Torsional levels of benzyl chloride

Let φ be the Cl–C–C–C dihedral angle of benzyl chloride (SMILES ClCc1ccccc1). In cm⁻¹, on 2π-periodic functions,

H = −(d/dφ)F(d/dφ) + V, F = 0.649 + 0.062 cos 2φ,
V = 254 + 247 cos 2φ + cos 4φ + 8 cos 6φ.

V was fitted to MP2/def2-TZVP energies along a relaxed scan (rms error under 0.5 cm⁻¹ before rounding), and F to the inverse reduced moment of inertia; the rounded numbers define H. Let E₀ < E₁ < … be the levels whose states are even in φ and have period π. Bound the ground level E₀ and the spacings above it, and find what they prove about the shape of benzyl chloride. All claims are about this model, not about experiment.

Bounds, including derived ones, the tabulated min U and any figure marked "at least" or "at most", are rounded outwards (lower ones down, upper ones up). Percentages come from the printed numbers.

Between 0° and 90°, V peaks at 0° (510.0). The well at 90° has V = 0.000 and V″ = 1260.00, so its harmonic quantum is √(2·0.587000·1260.00) = 38.461 and its harmonic ground level 19.231.

For any S(φ), Barta's inequality with exp S gives E₀ ≥ min U, where U = V − (FS′)′ − FS′². A cosine series S makes U a polynomial in cos 2φ, whose minimum is checked by Sturm's theorem.

S = −8.04 cos 2φ gives U ≈ 170.0952 + 222.1204 cos 2φ + 82.9109 cos 4φ + 12.0078 cos 6φ, with the minimum 18.8552 at 83°.

S = −8.47025 cos 2φ − 0.10436 cos 4φ gives a U with the minima 18.9079 at 78° and 18.9080 at 90°.

S = −9.4879 cos 2φ − 0.513311 cos 4φ − 0.069185 cos 6φ gives a U with the minima 18.918447 at 73° and 18.918414 at 85°.

cosines in S | best min U found | distance to the upper bound 18.918950, relative to the zero-point energy 18.9 | time
1 | 18.855 | 0.34% | 80 ms
2 | 18.907 | 0.063% | 100 ms
3 | 18.91841 | 0.0029% | 200 ms

Excited levels need another argument. Keep cos mφ for even m ≤ M. Within the omitted waves H ≥ 0.587m², and only the first 3 of them couple back, so a finite matrix bounds every level from below. That floor passes E₁ only from m ≈ √(91.40/0.587) = 12.5. The upper ends are Ritz values, and the results after this table use M = 36.

M | E₀ | E₁ | time
6 | [−32, 28] | [42, 176] | 4 ms
12 | [17.5, 19.2] | [42, 99] | 5 ms
18 | [18.9173, 18.9202] | [91.07, 91.53] | 7 ms
24 | [18.918948, 18.918952] | [91.40350, 91.40409] | 8 ms
30 | [18.918949, 18.918950] | [91.403782, 91.403784] | 9 ms
36 | [18.918949, 18.918950] | [91.403783, 91.403784] | 10 ms

In this table Barta's bound with 3 cosines is passed at M = 24. The lowest harmonic level, 19.231, is too high by at least 0.31.

With E₁ in [91.403783, 91.403784], the spacing E₁ − E₀ is 72.484 to 72.485. The same truncation works in the other sectors, where the bounds are subtracted before rounding. Among sin mφ with even m, the lowest level is 36.972 to 36.973 above E₀. Among cos mφ with odd m, the lowest level is 36.972 to 36.973 above E₀. Among sin mφ with odd m, the lowest level is at most 3×10⁻¹⁰ above E₀. E₀ is about 491.1 below the lowest peak, at 0°.

Gaps and ratios use the printed bounds unless stated. Intermediate decimals and uncertified values are each rounded from full precision, but the harmonic levels use the printed ones.